Three proposed lower bounds for masses 3/2, 1 and ∞ and charges −1, −3/4 and 5

In the 3D continuum (ħ = 1), three particles with masses 3/2, 1 and ∞ and charges −1, −3/4 and 5 have
H = p₁²/3 + p₂²/2 + 3/(4r₁₂) − 5/r₁₃ − 15/(4r₂₃).
E is the bottom of the spectrum, with particle 3 fixed.
Test these claims.
(a) Particle 1 has at least −75/4, and screens particle 2's attraction from 15/4 to 3, so E ≥ −75/4 − 1·3²/2.
(b) In the bare ground state ⟨r₁₂⟩ = 37/81, so Cauchy–Schwarz bounds 3/(4r₁₂) by (3/4)/(37/81) times its projector, and E ≥ −825/32 + (3/4)/(37/81).
(c) The exact ground state has ⟨1/r₁₂⟩ ≥ 1/(⟨r₁₃⟩ + ⟨r₂₃⟩), and 1s orbitals have ⟨r⟩ = 0.2 and 0.4, so E ≥ −825/32 + (3/4)/(0.2 + 0.4).

Final and intermediate bounds are rounded outwards (lower ones down, upper ones up) unless marked otherwise, with their coefficients rounded in the safe direction. Gaps come from the printed bounds.

1. A trial state. Any state's mean energy bounds E from above. Put r₁₂ = x + y, r₁₃ = x + z, r₂₃ = y + z, with volume r₁₂r₁₃r₂₃ dx dy dz. For the weight exp(−αx − βy − γz), let Π = αβγ. In units of 1/Π³, the overlap (the integral of 1) is 2(α + β + γ)(αβ + αγ + βγ) − 4Π, and the integral of 1/r₁₂ is 2α²β² + (α + β + γ)Π. By parts, ψ = e^(−F) has ⟨p²⟩ = ⟨∇²F⟩/2. Take ψ = exp(−9r₁₃/2 − 2r₂₃).
ψ² has (α, β, γ) = (9, 4, 13), Π = 468 and overlap 2·26·205 − 4·468 = 8788. 1/r₁₂ gives 2·36² + 12168 = 14760, 1/r₁₃ gives 2·117² + 12168 = 39546 and 1/r₂₃ gives 2·52² + 12168 = 17576.
Then p₁² gives (9/2)·39546 = 177957 and p₂² gives 2·17576 = 35152. The kinetic energy is (1/3)·177957 + (1/2)·35152 = 76895 and the net attraction is −(3/4)·14760 + 5·39546 + (15/4)·17576 = 252570.
Multiplying the exponents by λ gives ⟨H⟩ ≤ 8.75λ² − 28.7403λ. At λ ≈ 1.642, E ≤ −28.7403²/(4·8.75) ≤ −23.600.

2. A bound that holds. Without 3/(4r₁₂) the ground state is exp(−15r₁₃/2 − 15r₂₃/4), at −75/4 − 225/32 = −825/32, and the next level is 675/128 higher. The bare ground state has ⟨r₁₂⟩ = 3/15 + 3/(15/2) − (3·(15/2)² + 7·(15/2)·(15/4) + 3·(15/4)²)/(2·(45/4)³) = 37/81, so by Cauchy–Schwarz 3/(4r₁₂) is at least (3/4)/(37/81) times its projector. That lifts this one state and leaves the next level where it is.
E ≥ −825/32 + min((3/4)/(37/81), 675/128) ≥ −24.140.

3. The claims.
(a) comes to −23.25, and is false: the trial state lies at least 0.35 below it. By Newton's theorem 3/(4r₂₃) is the most that a spherical cloud can repel, so this is an upper bound.
(b) comes to −24.140 (rounded down), and is sound. States orthogonal to the bare one get no repulsion from the projector, and start 675/128 higher, which is at least (3/4)/(37/81) ≈ 1.642.
(c) comes to −24.531 (rounded up). That's true, as E ≥ −24.140, but the argument fails. Those radii belong to the bare orbitals, and nothing here bounds the exact state's.

Result: −24.140 ≤ E ≤ −23.600. Relative to the trial state's total binding, 23.600, the gaps are 2.3% (Bazley) and 2.3% (claim (b)).